Frustrating spins 3/2 on a triangle with a dangling site

All 4 sites have spin s = 3/2. H = Σ J Sᵢ·Sⱼ over 4 bonds:
J = 1 on 1–2, 1–3
J = −1 on 3–4
J = x on 2–3
As x rises from 0, bound the first point x* at which the ground state's total spin changes.

Bounds are rounded outwards (lower ones down, upper ones up), and the intercepts and slopes of the states' lines are rounded up. Percentages come from the printed bounds.

Write H = A + xB. For x ≤ 0, Lieb–Mattis applies to the sublattices {1} and {2,3,4}, of spins 3/2 and 3×3/2 = 9/2, so S = 3. Let E be the lowest energy with S = 3, and F that of the other 6 sectors. Certified diagonalization (<0.1 s) gives, at x = 0:
S | multiplets | energy ≥ | slope ⟨B⟩ ≤
0 | 4 | −3.751 | 0.001
1 | 9 | −5.639 | −0.517
2 | 11 | −6.969 | 0.662
3 | 10 | −8.037 | 2.229
4 | 6 | −5.518 | 2.220
5 | 3 | −2.105 | 2.228
6 | 1 | 2.249 | 2.251

Split B into solvable pieces:
  S₂·S₃ ≥ −(3/2)×(3/2 + 1) = −3.75
So B ≥ −3.75. By Weyl, F ≥ −6.969 − 3.75x while E's state at x = 0 gives E ≤ −8.036 + 2.229x, so x* ≥ 1.067/5.979 ≥ 0.178.

E and F are concave, so they lie above their chords and below their states' lines ⟨A⟩ + x⟨B⟩. The spin holds while one of E's lines is under F's chords, and has changed once one of F's lines is under E's chords. A coarse scan first finds the spin changed at x = 1, so start there.
x = 1: E ≥ −6.001 with line −5.999 + 0.001x, and F ≥ −7.159 (S = 1) with line −5.024 − 2.133x.
  −8.036 + 2.229x minus F's chord is −1.067 at 0 and 1.352 at 1, so x* ≥ 1×1.067/2.419 ≥ 0.44.
  −5.024 − 2.133x minus E's chord is 3.013 at 0 and −1.156 at 1, so x* ≤ 1×3.013/4.169 ≤ 0.73.
x = 0.5: E ≥ −6.931 with line −8.022 + 2.184x, and F ≥ −6.86 (S = 2) with line −6.765 − 0.188x.
  [0, 0.5] is safe: at worst, at 0.5, −6.930 < −6.860.
  −8.022 + 2.184x minus F's chord is −0.07 at 0.5 and 1.321 at 1, so x* ≥ 0.5 + 0.5×0.07/1.391 ≥ 0.5251.
  −6.765 − 0.188x minus E's chord is 0.072 at 0.5 and −0.952 at 1, so x* ≤ 0.5 + 0.5×0.072/1.024 ≤ 0.5352.
x = 0.54: E ≥ −6.8434 with line −8.0174 + 2.1743x, and F ≥ −6.8682 (S = 2) with line −6.7348 − 0.2468x.
  −8.0174 + 2.1743x minus F's chord is −0.07025 at 0.5 and 0.024922 at 0.54, so x* ≥ 0.5 + 0.04×0.07025/0.095172 ≥ 0.5295.
  −6.7348 − 0.2468x minus E's chord is 0.0728 at 0.5 and −0.024672 at 0.54, so x* ≤ 0.5 + 0.04×0.0728/0.097472 ≤ 0.5299.

So 0.5295 ≤ x* ≤ 0.5299. The width is 0.076% of the lower end, and Weyl's bound reached 34% of that end. To first order in x, S = 2 would cross at (−6.969 + 8.037)/(2.229 − 0.662) ≈ 0.682. Classical spins start to cant near 0.500. Further diagonalization finds a ground state with S = 2 at x = 0.531; S = 1 or 2 (tied to rounding) at x = 1; S = 1 at x = 1.5, 2, 3 and 5; S = 0 at x = 10.